Raising a lower bound a few operators at a time: 8 electrons in 6 orbitals of glycolonitrile

Glycolonitrile (C₂H₃NO, SMILES OCC#N, with its heavy atoms numbered from the left). Bond lengths in Å: C2–C3 1.45; C3–N 1.14. We keep 8 electrons in 6 localized RHF/6-31G orbitals, and freeze the other 22. Filled in the mean field: 1 = σ(C2–C3), 2 = sp(N), 3 = p(O), 4 = π(C3–N). Empty: 5 = π*(C3–N), 6 = σ*(C2–C3).

Let a_p and b_p remove an up and a down electron from orbital p, and E_pq = a_p†a_q + b_p†b_q. Then H = Σ h_pq E_pq + ½ Σ (pq|rs) (E_pq E_rs − δ_qr E_ps) is defined by these rounded integrals, with h_pq = h_qp and (pq|rs) = (qp|rs) = (rs|pq). Any others are set to zero. That can drop small repulsion integrals, apart from their mean field, which we add to h. With that and the rounding, this H is only a model of the active space. Energies are in millihartree.
h11 = −3399, h22 = −3087, h33 = −2519, h44 = −3060, h55 = −2771, h66 = −2298, h12 = 31, h13 = −23, h14 = 34, h15 = 31, h16 = 184, h23 = −3, h24 = 1, h25 = −9, h26 = 27, h34 = 10, h35 = 21, h36 = −32, h45 = 43, h56 = 6
(11|11) = 714, (11|22) = 247, (11|33) = 278, (11|44) = 386, (11|55) = 425, (11|66) = 657, (22|22) = 768, (22|33) = 144, (22|44) = 478, (22|55) = 509, (22|66) = 238, (33|33) = 763, (33|44) = 186, (33|55) = 195, (33|66) = 302, (44|44) = 518, (44|55) = 530, (44|66) = 364, (55|55) = 564, (55|66) = 401, (66|66) = 663
(14|14) = 23, (15|15) = 34, (16|16) = 152, (24|24) = 41, (25|25) = 58, (36|36) = 7, (45|45) = 160, (46|46) = 13, (56|56) = 24
(11|12) = 9, (11|13) = −9, (11|15) = −4, (11|16) = −26, (11|26) = 11, (11|34) = −4, (11|35) = −4, (11|36) = 25, (11|45) = 123, (22|12) = −5, (22|13) = −4, (22|16) = −43, (22|26) = −31, (22|34) = 7, (22|35) = −11, (22|36) = 7, (22|45) = −172, (33|13) = 5, (33|14) = −13, (33|15) = −13, (33|16) = 38, (33|25) = 4, (33|26) = 7, (33|35) = 25, (33|36) = −45, (33|45) = 33, (44|12) = −5, (44|13) = −8, (44|16) = −82, (44|26) = −13, (44|35) = −10, (44|36) = 13, (44|45) = −29, (55|12) = −5, (55|13) = −9, (55|16) = −95, (55|26) = −14, (55|35) = −10, (55|36) = 15, (55|45) = −25, (66|12) = 9, (66|13) = −5, (66|16) = 14, (66|26) = 12, (66|36) = 23, (66|45) = 112
(12|16) = 6, (13|16) = 11, (14|15) = 27, (14|25) = −4, (14|46) = −15, (14|56) = −22, (15|25) = −11, (15|46) = −19, (15|56) = −27, (16|26) = 8, (16|36) = −4, (16|45) = −37, (24|25) = −46, (25|46) = 5, (25|56) = 4, (26|45) = 13, (34|45) = −5, (36|45) = 6, (46|56) = 17

E₀ is the lowest energy of this finite-basis H for 8 electrons with total spin 0. ⟨H⟩ is linear in the moments γ_pq = ⟨E_pq⟩ and Γ(pq|rs) = ⟨E_pq E_rs⟩ − δ_qr γ_ps, the spin-free one- and two-electron reduced density matrices (RDMs). As H is real, we can take the state to be real, with γ_pq = γ_qp and Γ(pq|rs) = Γ(rs|pq) = Γ(qp|sr). Minimizing ⟨H⟩ over all values of the moments that meet a chosen set of necessary conditions is a semidefinite program, and gives a lower bound (the variational 2-RDM method, or bootstrap).

Our operators are the excitations E_pq, the triplet excitations M_pq = √6 b_p†a_q, the singlet pairs S_pq = b_q a_p + b_p a_q, the triplet pairs T_pq = √6 a_q a_p, the hole pairs S† and T†, and c_p = √2 a_p and c†. The square roots only clear fractions. Averaging a state over all directions of its spin leaves γ and Γ unchanged, so we always do so, for trial states too. Then γ and Γ determine the averages of our operators' products. Normal ordering gives
⟨E_pq†E_rs⟩ = δ_pr γ_qs + Γ(qp|rs)
⟨M_pq†M_rs⟩ = 3δ_pr γ_qs − Γ(qp|rs) − 2Γ(qs|rp)
⟨S_pq†S_rs⟩ = Γ(pr|qs) + Γ(ps|qr)
⟨T_pq†T_rs⟩ = Γ(pr|qs) − Γ(ps|qr)
⟨c_p†c_q⟩ = γ_pq
For holes, replace γ_pq by 2δ_pq − γ_pq, and add 2δ_pq w_rs + 2δ_rs w_pq − δ_ps w_rq − δ_rq w_ps to each Γ(pq|rs), where w = δ − γ.

The N-representability conditions that we impose are:
- Sum rules, two for the number of electrons and one for the total spin: Σ γ_pp = 8, Σ_r Γ(pq|rr) = 7γ_pq and Σ_r Γ(pr|rq) = −2γ_pq.
- Box bounds: 0 ≤ γ_pp ≤ 2, 0 ≤ Γ(pp|qq) ≤ 4, and any other γ is within ±1 and Γ within ±2.
- ⟨A†A⟩ ≥ 0 for each single operator A above.
- The square O†O has ⟨O†O⟩ ≥ 0 for every real combination O of the operators in a chosen basis, so that their moment matrix ⟨A†B⟩ is positive semidefinite. It has a block for each type of operator, and the constant 1 counts as type E. Complete blocks give the P (S, T), Q (S†, T†) and G (E, M) conditions.

This H is small enough to diagonalize, so we do that first. To make a trial state, we take the main kets of the exact lowest state, and optimize and round their amplitudes. This trial state, which we don't normalize, gives an upper bound. In its kets, pq creates the singlet pair a_p†b_q† + a_q†b_p†, and pp creates a_p†b_p†.
ψ = 200|11 22 33 44⟩ − 35|11 22 33 55⟩ − 14|22 33 44 66⟩ − 8|11 33 44 55⟩ − 4|14 22 33 56⟩ − 3|22 33 44 55⟩ + 3|22 33 55 66⟩ − |11 26 33 45⟩
Its energy is U ≈ −14662.672, and its correlation energy, counted from its first ket, is 44. The orbitals hold 1.99, 2.00, 2.00, 1.94, 0.06 and 0.01 electrons. By the gap we mean U minus the lower bound, and by a gain or loss a rise or fall of the lower bound. We also solve with complete blocks beforehand, and use that bound and E₀ to judge our progress and decide when to stop.

We start from 15 operators, and add 38 by a quick search that, after each solve, takes the candidate with the highest estimated gain per operator. That gives this basis:
Complete blocks: T
Block E: E11, E12, E14, E15, E16, E22, E26, E31, E33, E34, E35, E36, E44, E45, E54, E55, E63, E66
Block M: M24, M25, M42, M52
Block S: S11, S12, S16, S26, S44, S45, S55, S66
Block S†: S14†, S15†, S24†, S25†, S46†, S56†
Block T†: T16†, T36†
The bound is then −14792.7.

At each step we look for single operators or small groups that would rule out the current minimizer, and shortlist them, mainly by cheap estimates that use ψ. We try each candidate by solving again, and keep the one that raises the bound most per operator. Those that we show or work through are picked afterwards: the winner, and a sample that favours large gains and violations. Choices are made before rounding, and ties or very near ties are broken arbitrarily. Gains, losses and computed bounds follow from the rounded gaps, so a very small gain or loss shows as zero. Moments, matrix entries, weights and other diagnostics are each rounded from unrounded values, so they can disagree in the last digits, or show as zero when small. Numbers are computed in floating point unless they are called proved. Proved bounds are rounded outwards, and the windows between them come from the printed numbers, as do percentages. By the minimizer we mean the optimal moments, taken near their analytic centre if they aren't unique.

The dual solution is a certificate: it writes ⟨H⟩ as the bound plus nonnegative terms, such as weighted squares. A term's slack is its value in ψ, so the slacks add up to the gap and show where the bound, or ψ, falls short. In a tight certificate, an operator's square can therefore have a large weight only if the operator nearly annihilates ψ. A certificate's split into squares isn't unique, so squares that we quote in different places can come from different splits. If a square averages to −v at the minimizer, forcing it up to zero should raise the bound by about kv²/2, where k is its stiffness. A new operator often gains more than that, since it allows other squares too. One extra solve gives the stiffness of every square: 1/k = gᵀ(∇²Φ)⁻¹g, where g is the gradient of that average with respect to the independent moments, and Φ = −μ Σ log det is the interior-point solver's barrier, summed over the blocks and scalar inequalities, at the central path's point with μ = gap/200. These estimates can be a poor guide, so we leave them out at steps where box bounds account for much of the gap.

Step 1. The gap is 130.0. We try 29 candidates, and show 8.
Slack in each block or other part of the certificate, leaving out any that rounds to zero: box bounds 16, single operators 6, E 17, M 5, S 50, S† 13, T 23.
Terms with most slack, taking at most one from each block: the square of S66 + 0.64 S45 + 0.47 S11 + 0.36 S55 + … with weight 51 has 42; 5.7(2 + Γ(25|33)) has 11.
(a) The minimizer has Γ(25|33) = −2 (0.00 in ψ; coefficient 8 in ⟨H⟩, counting every term with this moment), Γ(23|35) = −2 (0.00 in ψ; coefficient 0 in ⟨H⟩), γ22 = 1.97, γ25 = 0.12, γ55 = 0.10, Γ(22|33) = 3.87, Γ(23|32) = −1.94, Γ(33|55) = 0.15 and Γ(35|53) = −0.09. For O = M32 − M35,
⟨O†O⟩ = [3γ22 − 2Γ(22|33) − Γ(23|32)] + [3γ55 − 2Γ(33|55) − Γ(35|53)] − 2[3γ25 − Γ(23|35) − 2Γ(25|33)] = 0.11 + 0.09 − 12.72 = −12.52, against 0 in ψ.
Adding M32 and M35 would give the enlarged matrix the lowest eigenvalue −6.6, whose eigenvector's square has stiffness 0.45, which suggests a gain of 10. They gain 15.6, and separately they gain 0.3 and 0.0.
(b) The minimizer has γ23 = 0.70 (0.00 in ψ; coefficient −6 in ⟨H⟩), γ24 = −0.48 (0.00 in ψ; coefficient 2 in ⟨H⟩), γ33 = 1.96, γ34 = −0.25 and γ44 = 1.93. For O = c2† + 0.9 c3† − 0.7 c4†,
⟨O†O⟩ = [2 − γ22] + 0.81[2 − γ33] + 0.49[2 − γ44] − 1.8γ23 + 1.4γ24 + 1.26γ34 = 0.03 + 0.03 + 0.03 − 1.26 − 0.67 − 0.32 = −2.16, against 0.03 in ψ.
Adding c2†, c3† and c4† would give eigenvalue −0.94 and stiffness 19, so we expect 8.4. They gain 6.7.
(c) The minimizer has Γ(13|61) = −0.90 (0.00 in ψ; coefficient 22 in ⟨H⟩), γ11 = 1.97, Γ(13|31) = −1.95 and Γ(16|61) = −0.04. For O = E31 + 0.4 E61,
⟨O†O⟩ = [γ11 + Γ(13|31)] + 0.16[γ11 + Γ(16|61)] + 0.8Γ(13|61) = 0.02 + 0.31 − 0.72 = −0.39, against 0.32 in ψ.
Adding E61 would give eigenvalue −0.44 and stiffness 73, so we expect 7.1. It gains 26.8.
Gains from other candidates: E41 → 23.2; E52 → 19.0; M33 → 13.1; S23 and S35 → 15.0; T13† → 16.1.
We keep E61, which moves an electron from σ(C2–C3) to σ*(C2–C3). To see why E16 and E61 go together, note that E16|22 33 44 66⟩ = E61|11 22 33 44⟩. These kets have amplitudes −14 and 200 in ψ, so they cancel in E16 + 0.07 E61. Its square averages to 0.00080 in ψ, against 0.011 for E16 alone. The new certificate has E61 in the square of E16 + 0.24 E31 − 0.17 E45 + 0.15 E61 + …, with weight 302, and its cross terms with E61 supply all of the coefficient 22 of Γ(13|61) in ⟨H⟩.

Step 2. The gap is 103.2. We try 29 candidates, and show 9.
(a) The minimizer has Γ(13|41) = 2 (0.00 in ψ; coefficient 0 in ⟨H⟩), γ11 = 1.97, Γ(13|31) = −1.96 and Γ(14|41) = −1.90. For O = E31 − E41,
⟨O†O⟩ = [γ11 + Γ(13|31)] + [γ11 + Γ(14|41)] − 2Γ(13|41) = 0.01 + 0.07 − 4.00 = −3.92, against 0.06 in ψ.
Adding E41 would give eigenvalue −2.6 and stiffness 1.3, so we expect 4.4. It gains 26.1.
(b) The minimizer has Γ(23|35) = −2 (0.00 in ψ; coefficient 0 in ⟨H⟩) and Γ(25|33) = −2 (0.00 in ψ; coefficient 8 in ⟨H⟩). For A = S23† and B = S35†,
⟨A†A⟩ = 2 − γ22 − γ33 + Γ(22|33) + Γ(23|32) = 0.01
⟨A†B⟩ = −γ25 + Γ(23|35) + Γ(25|33) = −4.13, ⟨B†B⟩ = 2 − γ33 − γ55 + Γ(33|55) + Γ(35|53) = 0
So O = A + B has ⟨O†O⟩ = −8.3, against 0 in ψ.
Adding S23† and S35† would give eigenvalue −4.4 and stiffness 1.1, so we expect 11. They gain 14.6, and separately they gain 0.2 and 0.5.
Gains from other candidates: E25 → 16.9; E32 → 15.7; M14 → 5.2; M32 and M35 → 15.4; M33 → 12.7; M41 → 3.4; S23 and S35 → 12.8.
We keep E41, which moves an electron from σ(C2–C3) to π(C3–N). Since E41 puts an electron into the nearly full π(C3–N), it nearly annihilates ψ, and its square averages to only 0.062 there. The new certificate has E41 in the square of E15 + 0.71 E41 + 0.36 E14 − 0.32 E33 + …, with weight 29, and its cross terms with E41 supply 15 of the coefficient 23 of Γ(14|14) in ⟨H⟩.

In tables, O combines the new operators, and perhaps some already in the basis, so that its square has a negative average at the minimizer.

Step 3. The gap is 77.1. We try 29 candidates, and show 7.
Slack by part: box bounds 20, single operators 4, E 18, M 5, S 14, S† 8, T 8.
The off-diagonal moments that lower the minimizer's energy most, relative to ψ, are Γ(16|16) = −0.26 (−0.14 in ψ; coefficient 152 in ⟨H⟩), Γ(25|33) = −2 (0.00 in ψ; coefficient 8 in ⟨H⟩) and Γ(45|45) = −0.42 (−0.34 in ψ; coefficient 160 in ⟨H⟩).
The minimizer has Γ(23|35) = −2 (0.00 in ψ; coefficient 0 in ⟨H⟩), Γ(25|33) = −2 (0.00 in ψ; coefficient 8 in ⟨H⟩), Γ(22|33) = 3.90, Γ(23|32) = −1.95, Γ(33|55) = 0.22 and Γ(35|53) = −0.11. For O = S35 + 0.8 S23,
⟨O†O⟩ = [Γ(33|55) + Γ(35|53)] + 0.64[Γ(22|33) + Γ(23|32)] + 1.6[Γ(23|35) + Γ(25|33)] = 0.11 + 1.25 − 6.40 = −5.04, against 1.3 in ψ.
Adding S23 and S35 gains 12.2, and separately they gain 0.0 and 0.3.
Other candidates:
add | O | ⟨O†O⟩ | in ψ | gain
E21 | E21 + E31 | −4.0 | <0.01 | 9.5
E42 | E14 + E42 | −2.2 | 0.07 | 5.8
E52 | E33 − 0.9 E11 + 0.9 E52 | −3.3 | 1.6 | 21.8
M14 | M14 − M42 | −6.8 | 0.21 | 6.5
M33 | M25 − M33 | −12 | <0.1 | 12.0
S23†, S35† | S23† + S35† | −8.3 | 0 | 17.1
We keep E52, which moves an electron from sp(N) to π*(C3–N). The new certificate has E52 in the square of E15 + 0.37 E14 + 0.33 E41 − 0.31 E33 − 0.17 E52 + …, with weight 57, and its cross terms with E52 supply 6.0 of the coefficient 8 of Γ(25|33) in ⟨H⟩.

Step 4. The gap is 55.3. We try 30 candidates, and show 10.
Slack by part: box bounds 5, single operators 4, E 20, M 4, S 9, S† 8, T 5.
(a) The minimizer has Γ(12|31) = −2 (0.00 in ψ; coefficient 0 in ⟨H⟩), γ11 = 1.97, Γ(12|21) = −1.94 and Γ(13|31) = −1.95. For O = E21 + E31,
⟨O†O⟩ = [γ11 + Γ(12|21)] + [γ11 + Γ(13|31)] + 2Γ(12|31) = 0.03 + 0.02 − 4.00 = −3.95, against less than 0.01 in ψ.
Adding E21 would give eigenvalue −2.1 and stiffness 1.0, so we expect 2.2. It gains 10.1.
(b) The minimizer has γ23 = 0.90 (0.00 in ψ; coefficient −6 in ⟨H⟩). For A = T26† and B = T36†,
⟨A†A⟩ = 6 − 3γ22 − 3γ66 + Γ(22|66) − Γ(26|62) = 0.06
⟨A†B⟩ = −3γ23 + Γ(23|66) − Γ(26|63) = −2.68, ⟨B†B⟩ = 6 − 3γ33 − 3γ66 + Γ(33|66) − Γ(36|63) = 0.03
So O = A + B has ⟨O†O⟩ = −5.3, against 0.01 in ψ.
Adding T26† would give eigenvalue −2.7 and stiffness 2.8, so we expect 10. It gains 5.8.
(c) The minimizer has Γ(14|24) = −0.77 (0.00 in ψ; coefficient 0 in ⟨H⟩), γ22 = 1.97, γ44 = 1.93, Γ(11|44) = 3.83, Γ(14|41) = −1.89, Γ(22|44) = 3.82 and Γ(24|42) = −1.88. For O = M14 − M42,
⟨O†O⟩ = [3γ44 − 2Γ(11|44) − Γ(14|41)] + [3γ22 − 2Γ(22|44) − Γ(24|42)] + 6Γ(14|24) = 0.02 + 0.15 − 4.62 = −4.45, against 0.21 in ψ.
Adding M14 would give eigenvalue −2.2 and stiffness 1.0, so we expect 2.4. It gains 2.8.
Gains from other candidates: E24 → 3.6; M23 → 2.9; M33 → 0.2; M41 → 1.4; S34† → 0.4; S45† → 0.3; c2† and c3† → 4.7.
We keep E21, which moves an electron from σ(C2–C3) to sp(N). Since E21 puts an electron into the nearly full sp(N), it nearly annihilates ψ, and its square averages to only 0.0032 there. The new certificate has E21 in the square of E26 + 0.94 E21 + 0.41 E44 + 0.33 E55 + …, with weight 30, and its cross terms with E21 supply 56 of the coefficient 368 of γ16 in ⟨H⟩.

Step 5. The gap is 45.2. We try 30 candidates, and show 11.
Terms with most slack: the square of S66 + 0.93 S55 − 0.43 S16 + 0.25 S11 + … with weight 45 has 6; the square of E16 + 0.75 E34 − 0.68 E45 + 0.5 E31 + … with weight 72 has 5.
(a) The minimizer has Γ(24|43) = −2 (0.00 in ψ; coefficient 0 in ⟨H⟩), γ44 = 1.94, Γ(24|42) = −1.89 and Γ(34|43) = −1.90. For O = E24 + E34,
⟨O†O⟩ = [γ44 + Γ(24|42)] + [γ44 + Γ(34|43)] + 2Γ(24|43) = 0.05 + 0.04 − 4.00 = −3.91, against less than 0.01 in ψ.
Adding E24 would give eigenvalue −2.7 and stiffness 0.34, so we expect 1.2. It gains 2.9.
(b) The minimizer has Γ(23|44) = 2 (0.00 in ψ; coefficient 0 in ⟨H⟩), Γ(22|44) = 3.84 and Γ(33|44) = 3.85. For O = M24 + M34,
⟨O†O⟩ = [3γ44 − 2Γ(22|44) − Γ(24|42)] + [3γ44 − 2Γ(33|44) − Γ(34|43)] − 2[2Γ(23|44) + Γ(24|43)] = 0.03 + 0.02 − 4.00 = −3.95, against 0.01 in ψ.
Adding M34 would give eigenvalue −2.1 and stiffness 0.22, so we expect 0.5. It gains 0.7. The new minimizer satisfies this square mainly by moving Γ(23|44) from 2 to 1.00.
(c) The minimizer has Γ(14|24) = −0.72 (0.00 in ψ; coefficient 0 in ⟨H⟩), γ22 = 1.97, Γ(11|44) = 3.86 and Γ(14|41) = −1.91. For O = M14 − M42,
⟨O†O⟩ = [3γ44 − 2Γ(11|44) − Γ(14|41)] + [3γ22 − 2Γ(22|44) − Γ(24|42)] + 6Γ(14|24) = 0.01 + 0.12 − 4.32 = −4.19, against 0.21 in ψ.
Adding M14 would give eigenvalue −2.1 and stiffness 0.75, so we expect 1.7. It gains 1.1.
Gains from other candidates: E13 → 9.8; E23 → 3.1; E42 → 1.4; M36 → 0.1; M41 → 1.0; S12† → 0.1; T26† → 3.8; c2† and c3† → 3.8.
We keep E13, which moves an electron from p(O) to σ(C2–C3). The new certificate has E13 in the square of E13 − 0.75 E11 + 0.46 E33 + 0.42 E14 + …, with weight 31.

Step 6. The gap is 35.4. We try 30 candidates, and show 11.
Slack by part: single operators 3.8, E 11.8, M 5.0, S 8.0, S† 5.3, T 1.5.
(a) The minimizer has Γ(23|52) = −0.32 (0.00 in ψ; coefficient 0 in ⟨H⟩). For A = S23† and B = S25†,
⟨A†A⟩ = 2 − γ22 − γ33 + Γ(22|33) + Γ(23|32) = 0.01
⟨A†B⟩ = −γ35 + Γ(22|35) + Γ(23|52) = −0.27, ⟨B†B⟩ = 2 − γ22 − γ55 + Γ(22|55) + Γ(25|52) = 0.00
So O = A + B has ⟨O†O⟩ = −0.53, against less than 0.001 in ψ.
Adding S23† would give eigenvalue −0.30 and stiffness 9.1, so we expect 0.4. It gains 1.2.
(b) The minimizer has Γ(11|24) = −2 (0.00 in ψ; coefficient 0 in ⟨H⟩), γ22 = 1.97, γ24 = −0.01, γ44 = 1.94, Γ(11|22) = 3.89, Γ(11|44) = 3.86, Γ(12|21) = −1.95, Γ(12|41) = 0.02 and Γ(14|41) = −1.90. For O = M12 − M14,
⟨O†O⟩ = [3γ22 − 2Γ(11|22) − Γ(12|21)] + [3γ44 − 2Γ(11|44) − Γ(14|41)] − 2[3γ24 − 2Γ(11|24) − Γ(12|41)] = 0.08 + 0.00 − 7.90 = −7.82, against 0.07 in ψ.
Adding M12 and M14 would give eigenvalue −4.3 and stiffness 0.050, so we expect 0.5. They gain 1.0, and separately they gain 0.0 and 1.0.
(c) The minimizer has Γ(15|15) = −0.22 (−0.03 in ψ; coefficient 34 in ⟨H⟩), Γ(25|25) = −0.24 (−0.08 in ψ; coefficient 58 in ⟨H⟩), Γ(11|11) = 1.95, Γ(12|12) = 0.01, Γ(14|14) = −0.01, Γ(22|22) = 1.93, Γ(24|24) = −0.02, Γ(44|44) = 1.89, Γ(45|45) = −0.365 and Γ(55|55) = 0.095. For O = S55 + 0.2 S44 + 0.1 S11 + 0.1 S22,
⟨O†O⟩ = 2Γ(55|55) + 0.08Γ(44|44) + 0.02Γ(11|11) + 0.02Γ(22|22) + 0.8Γ(45|45) + 0.4Γ(15|15) + 0.4Γ(25|25) + 0.08Γ(14|14) + 0.08Γ(24|24) + 0.04Γ(12|12) = 0.419 (diagonal) − 0.478 (cross terms) = −0.059, against 0.049 in ψ.
Adding S22 would give eigenvalue −0.058 and stiffness 550, so we expect 0.9. It gains 4.0.
Gains from other candidates: E25 → 1.9; E42 → 1.0; M11 → 0.1; M14 → 1.0; M64 → 1.6; T23† → 1.1; T23† and T34† → 1.1; T26† → 0.0.
We keep S22, which takes a singlet pair from sp(N).

Step 7. The gap is 31.4. We try 30 candidates, and show 11.
Terms with most slack: the square of S66 + 0.86 S55 − 0.31 S16 + 0.2 S44 + … with weight 71 has 5; the square of S14† − 0.34 S24† − 0.2 S56† + 0.11 S46† + … with weight 90 has 4.2.
(a) The minimizer has Γ(33|46) = 0.34 (0.00 in ψ; coefficient 0 in ⟨H⟩), Γ(22|46) = −0.22 (0.00 in ψ; coefficient 0 in ⟨H⟩), γ22 = 1.98, γ33 = 1.99, γ66 = 0.03, Γ(22|22) = 1.95, Γ(22|33) = 3.93, Γ(33|33) = 1.98 and Γ(46|64) = −0.03. For O = E46 + 0.7 E22 − 0.7 E33,
⟨O†O⟩ = [γ66 + Γ(46|64)] + 0.49[γ22 + Γ(22|22)] + 0.49[γ33 + Γ(33|33)] + 1.4Γ(22|46) − 1.4Γ(33|46) − 0.98Γ(22|33) = 0.00 + 1.93 + 1.95 − 0.31 − 0.48 − 3.85 = −0.76, against 0.004 in ψ.
Adding E46 would give eigenvalue −0.53 and stiffness 0.48, so we expect 0.1. It gains 2.7.
(b) The minimizer has Γ(11|24) = −2 (0.00 in ψ; coefficient 0 in ⟨H⟩). For A = S12† and B = S14†,
⟨A†A⟩ = 2 − γ11 − γ22 + Γ(11|22) + Γ(12|21) = 0
⟨A†B⟩ = −γ24 + Γ(11|24) + Γ(12|41) = −2.00, ⟨B†B⟩ = 2 − γ11 − γ44 + Γ(11|44) + Γ(14|41) = 0.05
So O = A + B has ⟨O†O⟩ = −4.0, against less than 0.01 in ψ.
Adding S12† would give eigenvalue −2.0 and stiffness 0.15, so we expect 0.3. It gains 0.1. The new minimizer satisfies this square mainly by moving Γ(11|24) from −2 to −0.01.
Gains from other candidates: E24 → 1.6; E25 → 1.6; E32 → 1.6; E42 → 1.1; E64 → 2.3; M11 → 0.1; M41 → 0.9; T12†, T23† and T34† → 1.2; T23† → 1.1.
We keep E46, which moves an electron from σ*(C2–C3) to π(C3–N).

Step 8. The gap is 28.66. We try 29 candidates, and show 6.
Off the diagonal, the energy is lowered most by Γ(16|16) = −0.24 (−0.14 in ψ; coefficient 152 in ⟨H⟩), Γ(22|45) = 0.027 (0.000 in ψ; coefficient −344 in ⟨H⟩) and Γ(15|46) = 0.24 (0.04 in ψ; coefficient −38 in ⟨H⟩).
add | lowest eigenvector of the enlarged matrix | eigenvalue −v | eigenvector's square in ψ | k | kv²/2 | gain
E23 | 0.7 E23 + 0.6 E41 − 0.3 E11 + 0.2 E44 + … | −0.95 | 0.027 | 0.090 | 0.04 | 0.09
E51 | 0.7 E46 − 0.6 E21 − 0.4 E15 − 0.2 E51 + … | −0.069 | 0.058 | 290 | 0.69 | 4.43
E56 | 0.7 E56 − 0.5 E26 − 0.2 E44 + 0.2 E22 + … | −0.16 | 0.018 | 2.1 | 0.03 | 2.95
E64 | 0.7 E34 − 0.6 E15 − 0.2 E35 + 0.2 E64 + … | −0.066 | 0.070 | 22 | 0.05 | 2.24
M14 | 0.7 M14 − 0.7 M42 + … | −2.3 | 0.11 | 0.56 | 1.5 | 1.03
T23† | 0.7 T23† − 0.7 T36† − 0.1 T16† | −0.078 | <0.0001 | 180 | 0.55 | 0.79
We keep E51, which moves an electron from σ(C2–C3) to π*(C3–N).

Step 9. The gap is 24.23. We try 30 candidates, and show 10.
Slack by part: single operators 3.9, E 12.7, M 2.1, S 3.0, S† 1.5, T 0.9, T† 0.1.
(a) The minimizer has Γ(26|65) = 0.16 (0.00 in ψ; coefficient 0 in ⟨H⟩), γ66 = 0.03, Γ(26|62) = −0.02 and Γ(56|65) = −0.03. For O = E26 − E56,
⟨O†O⟩ = [γ66 + Γ(26|62)] + [γ66 + Γ(56|65)] − 2Γ(26|65) = 0.01 + 0.00 − 0.32 = −0.31, against 0.013 in ψ.
Adding E56 would give eigenvalue −0.21 and stiffness 3.8, so we expect 0.08. It gains 3.89.
(b) The minimizer has Γ(14|32) = 2 (0.00 in ψ; coefficient 0 in ⟨H⟩), γ11 = 1.98, γ22 = 1.98, Γ(14|41) = −1.91 and Γ(23|32) = −1.97. For O = E32 − E41,
⟨O†O⟩ = [γ22 + Γ(23|32)] + [γ11 + Γ(14|41)] − 2Γ(14|32) = 0.01 + 0.07 − 4.00 = −3.92, against 0.06 in ψ.
Adding E32 would give eigenvalue −2.6 and stiffness 0.075, so we expect 0.25. It gains 0.91.
(c) The minimizer has Γ(15|25) = 0.14 (0.00 in ψ; coefficient −22 in ⟨H⟩) and Γ(25|25) = −0.16 (−0.08 in ψ; coefficient 58 in ⟨H⟩). For A = M25, B = M51 and C = M52,
⟨A†A⟩ = 3γ55 − 2Γ(22|55) − Γ(25|52) = 0.047
⟨A†B⟩ = −3Γ(15|25) = −0.43, ⟨B†B⟩ = 3γ11 − 2Γ(11|55) − Γ(15|51) = 5.72
⟨A†C⟩ = −3Γ(25|25) = 0.49, ⟨B†C⟩ = 3γ12 − 2Γ(12|55) − Γ(15|52) = 0.03, ⟨C†C⟩ = 3γ22 − 2Γ(22|55) − Γ(25|52) = 5.73
So O = A + 0.1B − 0.1C has ⟨O†O⟩ = −0.023, against 0.079 in ψ.
Adding M51 would give eigenvalue −0.033 and stiffness 700, so we expect 0.38. It gains 0.70.
Gains from other candidates: E23 → 0.01; M14 → 0.84; M34 → 0.00; M41 → 0.86; S12† → 0.08; S13† → 0.15; T23† → 0.64.
We keep E56, which moves an electron from σ*(C2–C3) to π*(C3–N). The new certificate has E56 in the square of E56 − 0.23 E15 − 0.12 E41 + 0.021 E52 + …, with weight 226, and its cross terms with E56 supply 9.4 of the coefficient 54 of γ26 in ⟨H⟩.

Step 10. The gap is 20.34. We try 31 candidates, and show 13.
(a) The minimizer has Γ(15|23) = 0.10 (0.00 in ψ; coefficient 0 in ⟨H⟩), γ11 = 1.98, γ55 = 0.08, Γ(11|33) = 3.95, Γ(13|25) = 0.05, Γ(13|31) = −1.97, Γ(22|55) = 0.13 and Γ(25|52) = −0.07. For O = M25 + M31,
⟨O†O⟩ = [3γ55 − 2Γ(22|55) − Γ(25|52)] + [3γ11 − 2Γ(11|33) − Γ(13|31)] − 2[Γ(13|25) + 2Γ(15|23)] = 0.05 + 0.01 − 0.50 = −0.44, against 0.009 in ψ.
Adding M31 would give eigenvalue −0.25 and stiffness 0.047, so we expect less than 0.01. It gains 0.00.
(b) The minimizer has Γ(14|24) = −0.76 (0.00 in ψ; coefficient 0 in ⟨H⟩), γ44 = 1.94, Γ(14|41) = −1.92 and Γ(24|42) = −1.92. For O = E24 + E41,
⟨O†O⟩ = [γ44 + Γ(24|42)] + [γ11 + Γ(14|41)] + 2Γ(14|24) = 0.02 + 0.06 − 1.52 = −1.44, against 0.07 in ψ.
Adding E24 would give eigenvalue −0.74 and stiffness 3.9, so we expect 1.1. It gains 1.80.
(c) The minimizer has γ22 = 1.99, Γ(11|44) = 3.86 and Γ(22|44) = 3.85. For O = M14 − M42,
⟨O†O⟩ = [3γ44 − 2Γ(11|44) − Γ(14|41)] + [3γ22 − 2Γ(22|44) − Γ(24|42)] + 6Γ(14|24) = 0.02 + 0.19 − 4.56 = −4.35, against 0.21 in ψ.
Adding M14 would give eigenvalue −2.2 and stiffness 0.60, so we expect 1.5. It gains 1.02.
Gains from other candidates: E42 → 1.43; E43 → 1.45; M15 → 1.03; M33 → 0.04; M41 → 0.99; M44 → 0.00; S12† and S36† → 0.37; S12† and S44† → 1.01; S23† → 1.43; T12† → 0.00.
We keep E24, which moves an electron from π(C3–N) to sp(N). The new certificate has E24 in the square of E14 + 0.8 E24 + 0.4 E15 − 0.3 E56 + …, with weight 12.

Step 11. The gap is 18.54. We try 30 candidates, and show 9.
Off the diagonal, the energy is lowered most by Γ(16|16) = −0.22 (−0.14 in ψ; coefficient 152 in ⟨H⟩), Γ(22|45) = 0.022 (0.000 in ψ; coefficient −344 in ⟨H⟩) and Γ(25|25) = −0.14 (−0.08 in ψ; coefficient 58 in ⟨H⟩).
add | eigenvector | −v | in ψ | k | kv²/2 | gain
E25 | 0.7 E25 − 0.3 E22 + 0.3 E36 + 0.3 E33 + … | −0.22 | 0.018 | 1.6 | 0.04 | 1.53
E43 | 0.7 E45 − 0.7 E43 + 0.2 E26 − 0.2 E46 + … | −0.21 | 0.028 | 5.4 | 0.12 | 1.66
M15 | 0.8 M15 + 0.6 M42 − 0.3 M24 − 0.07 M25 + … | −0.13 | 0.080 | 11 | 0.09 | 0.41
M33 | 0.7 M33 − 0.7 M25 + 0.09 M24 + 0.04 M42 + … | −0.52 | 0.010 | 0.62 | 0.08 | 0.09
M36 | 0.7 M36 − 0.6 M25 + 0.3 M24 + 0.2 M42 + … | −0.32 | 0.010 | 0.064 | <0.01 | 0.00
M41 | 0.9 M25 + 0.5 M41 + 0.1 M24 + 0.09 M42 + … | −0.051 | 0.043 | 8.3 | 0.01 | 0.03
M56 | 0.8 M24 − 0.5 M56 − 0.2 M42 − 0.08 M25 + … | −0.035 | 0.040 | 220 | 0.13 | 0.22
S23† | 0.7 S23† + 0.6 S25† − 0.3 S24† − 0.2 S46† + … | −0.26 | 0.002 | 9.3 | 0.31 | 1.52
T34†, T45† | 0.7 T34† − 0.7 T45† + … | −0.24 | 0.001 | 57 | 1.6 | 1.28
We keep E43, which moves an electron from p(O) to π(C3–N).

Step 12. The gap is 16.88. We try 30 candidates, and show 10.
Terms with most slack: the square of E56 + 0.84 E46 − 0.58 E15 − 0.4 E14 + … with weight 107 has 3.0; the square of M25 − 0.43 M24 + 0.34 M42 − 0.07 M52 with weight 42 has 1.7.
(a) The minimizer has Γ(22|25) = 0.186 (0.00 in ψ; coefficient 0 in ⟨H⟩), γ22 = 1.985, γ25 = 0.116, γ55 = 0.08, Γ(22|22) = 1.97, Γ(22|55) = 0.13 and Γ(25|52) = −0.06. For O = S22† − S25†,
⟨O†O⟩ = [4 − 4γ22 + 2Γ(22|22)] + [2 − γ22 − γ55 + Γ(22|55) + Γ(25|52)] − 2[2Γ(22|25) − 2γ25] = 0.00 + 0.01 − 0.28 = −0.27, against 0.006 in ψ.
Adding S22† would give eigenvalue −0.17 and stiffness 3.4, so we expect 0.05. It gains 0.07. The new minimizer satisfies this square mainly by moving Γ(22|25) from 0.19 to 0.08.
(b) The minimizer has Γ(25|43) = −0.23 (0.00 in ψ; coefficient 0 in ⟨H⟩), γ44 = 1.93 and Γ(34|43) = −1.93. For O = E25 + E34,
⟨O†O⟩ = [γ55 + Γ(25|52)] + [γ44 + Γ(34|43)] + 2Γ(25|43) = 0.02 + 0.00 − 0.46 = −0.44, against 0.003 in ψ.
Adding E25 would give eigenvalue −0.31 and stiffness 2.5, so we expect 0.12. It gains 1.35.
Gains from other candidates: M14 → 0.21; M15 → 0.39; M32 and M35 → 0.09; M32, M45 and M54 → 0.23; M33 → 0.06; M34 → 0.00; M56 → 0.19; T23† → 0.21.
We keep E25, which moves an electron from π*(C3–N) to sp(N). Note that E25|11 33 44 55⟩ = E52|11 22 33 44⟩. These kets have amplitudes −8 and 200 in ψ, so they cancel in E25 + 0.04 E52. Its square averages to 0.000066 in ψ, against 0.0031 for E25 alone. The new certificate has E25 in the square of E56 + 0.74 E25 − 0.44 E15 − 0.19 E41 + …, with weight 21, and its cross terms with E25 supply −6.2 of the coefficient −8 of Γ(14|25) in ⟨H⟩.

Steps 13 to 18, showing only what we keep:
step | gap | add | O | ⟨O†O⟩ | in ψ | gain
13 | 15.53 | S11†, S22†, S44†, S55† | S22† + S44† + 0.7 S11† + 0.3 S55† | −0.32 | 0.031 | 3.98
14 | 11.55 | S66† | S11† + 0.1 S66† | −0.032 | 0.0044 | 2.28
15 | 9.27 | S45† | S45† + 0.6 S11† | −0.034 | 0.0084 | 0.84
16 | 8.43 | S12† | S12† + S45† | −0.038 | 0.0010 | 0.58
17 | 7.85 | E62 | E45 + 0.3 E16 + 0.16 E54 + 0.05 E62 | −0.0032 | 0.0036 | 0.56
18 | 7.29 | E32 | E16 + E32 | −0.72 | 0.011 | 0.36

Step 19. The gap is 6.93. We try 29 candidates, and show 7.
Slack by part: single operators 0.5, E 2.4, S 0.3, S† 3.3, T 0.2, T† 0.2.
Terms with most slack: the square of S15† + 0.14 S14† − 0.07 S25† − 0.03 S46† + … with weight 164 has 1.6; the square of E16 − 0.27 E36 + 0.25 E33 − 0.19 E55 + … with weight 308 has 0.7.
Off the diagonal, the energy is lowered most by Γ(16|16) = −0.18 (−0.14 in ψ; coefficient 152 in ⟨H⟩), Γ(22|45) = 0.013 (0.000 in ψ; coefficient −344 in ⟨H⟩) and Γ(15|46) = 0.13 (0.04 in ψ; coefficient −38 in ⟨H⟩).
Gains from some candidates: E23 → 0.08; E42 → 0.17; E65 → 0.23; M36 → 0.00; M56 → 0.10; S23† → 0.11; T26† → 0.07.
A larger group can help where its members can't. So when progress is slow, we may also add many of a block's operators at once, and repeatedly drop those that the certificate needs least. Of the groups along the way that are small enough for one step (never over 14) and keep over 15% of the gain that the pruning starts with, we take the one that gains most per operator. Blocks that are hardly violated or lack fewer than four operators are left out. A dash means that the operators added gain too little to be worth pruning, or that pruning left no such group.
block | lowest eigenvalue if complete | missing operators | gain from all | group left by pruning | its gain | per operator
E | −0.066 | 6 | 0.56 | – | – | –
M | −0.14 | 32 | 3.51 | M11, M16, M45, M54, M55, M61 | 2.08 | 0.35
S | −0.018 | 12 | 0.19 | – | – | –
S† | −0.064 | 8 | 0.62 | S13†, S33† | 0.21 | 0.11
T† | −0.056 | 13 | 0.68 | T24†, T25†, T26†, T45†, T46† | 0.49 | 0.10
We keep M11, M16, M45, M54, M55 and M61.

Steps 20 and 21, showing only what we keep:
step | gap | add | O | ⟨O†O⟩ | in ψ | gain
20 | 4.85 | E65 | E32 − 0.7 E14 + 0.7 E25 + 0.6 E65 | −0.011 | 0.016 | 0.30
21 | 4.55 | T45† | T16† − T45† | −0.0093 | 0.0025 | 0.30

With 29 operators added, the bound is −14666.92 and the gap is 4.25. We stop here to keep the program small.

To judge what completing one block would gain, we can add up kv²/2 over the negative eigenvectors that it would have at the last minimizer:
block | lowest eigenvalue | Σ kv²/2 | gain
E | −0.22 | 0.01 | 0.26
M | −0.42 | 0.04 | 1.26
S | −0.025 | 0.01 | 0.12
S† | −0.25 | 0.01 | 0.50
T† | −0.25 | 0.01 | 0.74
Completing every block, which gives all of P, Q and G, would leave a gap of 2.420. Adding the T1 and T2 conditions as well, ⟨O†O + OO†⟩ ≥ 0 for every cubic O, would leave 0.693.

Call an orbital full if it holds over 1.5 electrons in ψ, empty if under 0.5, and otherwise half-full. This is what the bound loses when a whole class of operators is taken out of the basis, leaving aside the constant and any linear operators:
block | takes electrons from | puts them into | operators | loss
E | full | full | 14 | 1310
E | empty | full | 8 | 444
E | full | empty | 6 | 78.7
E | empty | empty | 4 | 119.9
M | full | full | 3 | 0.10
M | empty | full | 3 | 2.31
M | full | empty | 3 | 2.30
M | empty | empty | 1 | 0.14
S | full, full | – | 4 | 1.08
S | empty, full | – | 3 | 0.16
S | empty, empty | – | 2 | 1.08
S† | – | full, full | 6 | 5.10
S† | – | empty, full | 4 | 0.57
S† | – | empty, empty | 3 | 3.66
T | full, full | – | 6 | 0.01
T | empty, full | – | 8 | 0.01
T | empty, empty | – | 1 | 0.00
T† | – | empty, full | 3 | 0.34

The sum-of-squares certificate for the conditions that we chose, rounded to rational numbers and verified in exact arithmetic, proves E₀ ≥ −14666.93. These are some of its main squares:
weight | operator | slack
428 | E16 − 0.14 E55 + 0.13 E33 − 0.13 E44 + … | 0.41
243 | E45 + 0.41 E11 + 0.39 E66 − 0.33 E22 + … | 0.31
123 | S22† + 0.17 S44† − 0.14 S45† − 0.11 S12† + … | 0.02
100 | S11† + 0.15 S44† + 0.12 S45† + 0.08 S66† + … | 0.07
56 | M16 − 0.35 M45 + 0.12 M55 − 0.09 M61 + … | 0.06
48 | S55 − 0.28 S16 + 0.17 S44 + 0.1 S45 + … | 0.24
The sum E44 + E55 counts the electrons in π(C3–N) and π*(C3–N) together, and that number fluctuates much less than its parts: its variance is 0.0070 in ψ, against 0.12 for E55 alone.

With the trial state, we have proved −14666.93 ≤ E₀ ≤ −14662.67, a window of 4.26, or 10% of ψ's correlation energy. Our earlier diagonalization gave E₀ ≈ −14663.36, so the lower bound is off by 3.57 and the upper by 0.69.